Free energy of the spin-½ XY ferromagnet in a field on the bilayer square lattice at T = 4

The infinite bilayer square lattice has sites A and B in each cell (x,y). The bonds are A–A(1,0), A–A(0,1), A–B, B–B(1,0), B–B(0,1) and their translates, where a bare letter means cell 0. Each site has Pauli matrices X, Y, Z, and H is the sum of −XᵢXⱼ − YᵢYⱼ over bonds and −3 Zᵢ over sites. Bound f = −T ln tr e^(−H/T) per site.

Bounds are rounded outwards (lower ones down, upper ones up). Gaps and their scale Δ come from the printed numbers, and Δ is rounded up.

Cover the lattice with copies of a tile of N sites. The product of their Gibbs states gives Nf ≤ −T ln tr e^(−H_tile/T) + ⟨cut bonds⟩ (Gibbs–Bogoliubov). For a lower bound, put bonds related by H's symmetries in one class, and divide each coupling in the tile by the share of its class that the tiles keep. H is then the mean of that tiling's symmetric images, and as f is concave in H, Nf is at least the scaled tile's free energy.

The tile 1 = A, 2 = B has these levels, with Sᶻ = ΣZᵢ/2.
Sᶻ = 0: on ↑↓, ↓↑, [0, −2; −2, 0] gives −2, 2
Sᶻ = ±1: 0
These are without the field, which adds −6 Sᶻ.
The trace is e^(3/2) + e^(1/2) + e^(−1/2) + e^(−3/2) ≈ 6.960, and the cut bonds average zero, so f ≤ −3.8803. It lacks a class of bond, and so gives no lower bound.

The tile 1 = A(0,−1), 2 = B(0,−1), 3 = A, 4 = B, repeated by (1,0) and (0,2), has these levels.
Sᶻ = 0: on ↑↑↓↓, ↑↓↑↓, ↑↓↓↑, ↓↑↑↓, ↓↑↓↑, ↓↓↑↑, [0, 0, −2, −2, 0, 0; 0, 0, −2, −2, 0, 0; −2, −2, 0, 0, −2, −2; −2, −2, 0, 0, −2, −2; 0, 0, −2, −2, 0, 0; 0, 0, −2, −2, 0, 0] gives −4√2, 0 (×4), 4√2
Sᶻ = ±1: on ↑↑↑↓, ↑↑↓↑, ↑↓↑↑, ↓↑↑↑, [0, −2, −2, 0; −2, 0, 0, −2; −2, 0, 0, −2; 0, −2, −2, 0] gives −4, 0 (×2), 4
Sᶻ = ±2: 0
These are without the field, which adds −6 Sᶻ.
The trace is e^(3) + e^(5/2) + 2e^(3/2) + e^(1.41) + e^(1/2) + … ≈ 52.421, so f ≤ −3.9593. Scaling 1–3, 2–4 by 4 makes the trace e^(4.123) + e^(4) + 2e^(3) + e^(1) + 6 + … ≈ 165.74, so f ≥ −5.1105.

The tile 1 = A(0,−1), 2 = B(0,−1), 3 = A, 4 = B, 5 = A(0,1), 6 = B(0,1), repeated by (1,0) and (0,3), has these levels.
Sᶻ = 0: −9.069, −2 − 2√2, −4.301, −2√3 (×2), −3.354, −2 (×2), 2 − 2√2, −0.122, 0.122, −2 + 2√2, 2 (×2), 3.354, 2√3 (×2), 4.301, 2 + 2√2, 9.069
Sᶻ = ±1: the characteristic polynomial has the factor E⁴ − 72E² + 640, and the levels are −7.849, −2√6, −3.223, −2√2 (×2), 0 (×5), 2√2 (×2), 3.223, 2√6, 7.849
Sᶻ = ±2: on ↑↑↑↑↑↓, ↑↑↑↑↓↑, ↑↑↑↓↑↑, ↑↑↓↑↑↑, ↑↓↑↑↑↑, ↓↑↑↑↑↑, [0, −2, −2, 0, 0, 0; −2, 0, 0, −2, 0, 0; −2, 0, 0, −2, −2, 0; 0, −2, −2, 0, 0, −2; 0, 0, −2, 0, 0, −2; 0, 0, 0, −2, −2, 0] gives −2 − 2√2, −2, 2 − 2√2, −2 + 2√2, 2, 2 + 2√2
Sᶻ = ±3: 0
These are without the field, which adds −6 Sᶻ.
With them unrounded, the trace is e^(9/2) + e^(4.21) + e^(7/2) + e^(3.46) + e^(3.21) + … ≈ 394.9, so f ≤ −3.9857. Scaling 1–3, 2–4, 3–5, 4–6 by 3 makes the trace e^(6.00) + e^(5.62) + e^(4.95) + e^(4.62) + e^(9/2) + … ≈ 1360.4, so f ≥ −4.8104.

These are the bounds from the most compact tiles found, with times that leave out that search.
N | bonds kept | f ≥ | f ≤ | time
2 | 1 of 5 | – | −3.8803 | <0.01 s
4 | 4 of 10 | −5.1105 | −3.9593 | 0.01 s
6 | 7 of 15 | −4.8104 | −3.9857 | 0.02 s
8 | 12 of 20 | −4.5624 | −4.0431 | 0.04 s
12 | 20 of 30 | −4.4653 | −4.0713 | 3 s

Now order the sites by y, then x, then letter. Give each a shield, a few earlier sites, and let h be its bonds to earlier sites plus its field. By strong subadditivity, f is at least the mean over sites of ⟨h⟩ − T[S(site and shield) − S(shield)]. Each term alone is at least −T ln λmax(R), where R is e^(−h/T) traced over the site.
A has the earlier neighbours A(−1,0), A(0,−1), and R has eigenvalues 2.589, 2.807, 2.942, 3.160. Its shield then grows by B(−1,0), A(1,−1), B(0,−1).
B has the earlier neighbours A, B(−1,0), B(0,−1), and R has eigenvalues 2.696 (×2), 2.763 (×2), 2.923, 3.129, 3.584, 3.656. Its shield then grows by B(1,−1), B(2,−1).
So −2 ln(3.160 × 3.656) gives f ≥ −4.90. The Markov entropy decomposition instead minimizes that mean over density matrices that agree wherever their images under H's symmetries overlap, with shields grown to k sites. Its gap to the best tiling's f ≤ −4.0713 is given relative to Δ = 1.50, the most that the best lower bound lets f lie below −T ln 2.
k | unknown averages | f ≥ | gap/Δ | time
2 | 27 | −4.4865 | 28% | 0.1 s
3 | 48 | −4.3906 | 21% | 0.2 s
4 | 198 | −4.2938 | 15% | 0.8 s
5 | 823 | −4.2645 | 13% | 5 s

These are some uncertified averages in the density matrices that attain those bounds, with a dash where none of them holds the sites.
average | k = 2 | k = 3 | k = 5
⟨XX⟩ on A, A(1,0) | 0.284 | 0.263 | 0.216
⟨XX⟩ on A, B | 0.286 | 0.237 | 0.216
⟨Z⟩ on A | 0.468 | 0.487 | 0.509
⟨XX⟩ on A, B(−1,0) | 0.427 | 0.174 | 0.164
⟨XX⟩ on A(−1,0), A(0,−1) | 0.433 | 0.422 | 0.150
⟨XX⟩ on A(0,−1), B(−1,0) | – | 0.273 | 0.274

With translations as the only lattice symmetry, k = 4 gives −4.3359. For comparison, the high-temperature series −T ln 2 − 7T⁻¹ + 29T⁻³ is no bound. It is set beside the bounds on f here.
T | k = 4 ≥ | tiles ≤ | series
16 | −11.524 | −11.470 | −11.521
8 | −6.388 | −6.277 | −6.364
4 | −4.294 | −4.071 | −4.069
2 | −3.719 | −3.338 | −1.261
1 | −3.651 | −3.147 | 21.307